Squares of differential operators for a quartic dispersion

(a) On the line, with p = −i d/dx, let H = p⁴ + (1/2)px²p + 3x². Enclose E₀, the infimum of ⟨H⟩.
(b) As in (a), with H = p⁴ + 4px²p + 3x².

Bounds are rounded outwards (lower ones down, upper ones up). Gaps and percentages come from the rounded numbers as printed.

(a) H is real, so take ψ real. Products are reduced by parts: ∫fψψ′ = −½∫f′ψ², ∫fψ′ψ″ = −½∫f′ψ′² and ∫fψψ″ = ∫(½f″ψ² − fψ′²).

The squares
  ‖ψ″ + (2/3)ψ‖² = ⟨p⁴ − (4/3)p² + 4/9⟩
  (1/2)‖xψ′‖² = ⟨(1/2)px²p⟩
  (4/3)‖ψ′ + (3/2)xψ‖² = ⟨(4/3)p² + 3x² − 2⟩
add up to ⟨H − 14/9⟩, so E₀ ≥ 14/9 > 1.555.

Mixing xψ′ into the squares does better:
  ‖ψ″ + (7/10)xψ′ + ψ‖² = ⟨p⁴ + (49/100)px²p − (27/10)p² + 3/10⟩
  (1/100)‖xψ′‖² = ⟨(1/100)px²p⟩
  (27/10)‖ψ′ + (28/27)xψ‖² = ⟨(27/10)p² + (392/135)x² − 14/5⟩
  (13/135)‖xψ‖² = ⟨(13/135)x²⟩
These add up to ⟨H − 5/2⟩, so E₀ ≥ 5/2 = 2.5.

The state e^(−x²/2) has ⟨p⁴⟩ = 3/4, ⟨px²p⟩ = 3/4 and ⟨x²⟩ = 1/2, so E₀ ≤ 3/4 + 3/8 + 3/2 = 21/8 = 2.625.

So 2.500 ≤ E₀ ≤ 2.625, a gap of 5.3% of the height above the least value of H's Weyl symbol (2.37). Numerically (uncertified) E₀ ≈ 2.6154. On the same scale the lower bounds 1.555 and 2.500 miss it by 45% and 4.9%, and the upper by 0.41%.

(b) The squares
  ‖ψ″ + (2/3)ψ‖² = ⟨p⁴ − (4/3)p² + 4/9⟩
  4‖xψ′‖² = ⟨4px²p⟩
  (4/3)‖ψ′ + (3/2)xψ‖² = ⟨(4/3)p² + 3x² − 2⟩
add up to ⟨H − 14/9⟩, so E₀ ≥ 14/9 > 1.55.

Mixing xψ′ into the squares does better:
  ‖ψ″ + 2xψ′ + (4/3)ψ‖² = ⟨p⁴ + 4px²p − (14/3)p² − 8/9⟩
  (14/3)‖ψ′ + (11/14)xψ‖² = ⟨(14/3)p² + (121/42)x² − 11/3⟩
  (5/42)‖xψ‖² = ⟨(5/42)x²⟩
These add up to ⟨H − 41/9⟩, so E₀ ≥ 41/9 > 4.55.

The state e^(−x²/2) has ⟨p⁴⟩ = 3/4, ⟨px²p⟩ = 3/4 and ⟨x²⟩ = 1/2, so E₀ ≤ 3/4 + 3 + 3/2 = 21/4 = 5.25.

So 4.55 ≤ E₀ ≤ 5.25, a gap of 23% of the height above the least value of H's Weyl symbol (3.05). Numerically (uncertified) E₀ ≈ 5.051. On the same scale the lower bounds 1.55 and 4.55 miss it by 115% and 16%, and the upper by 6.5%.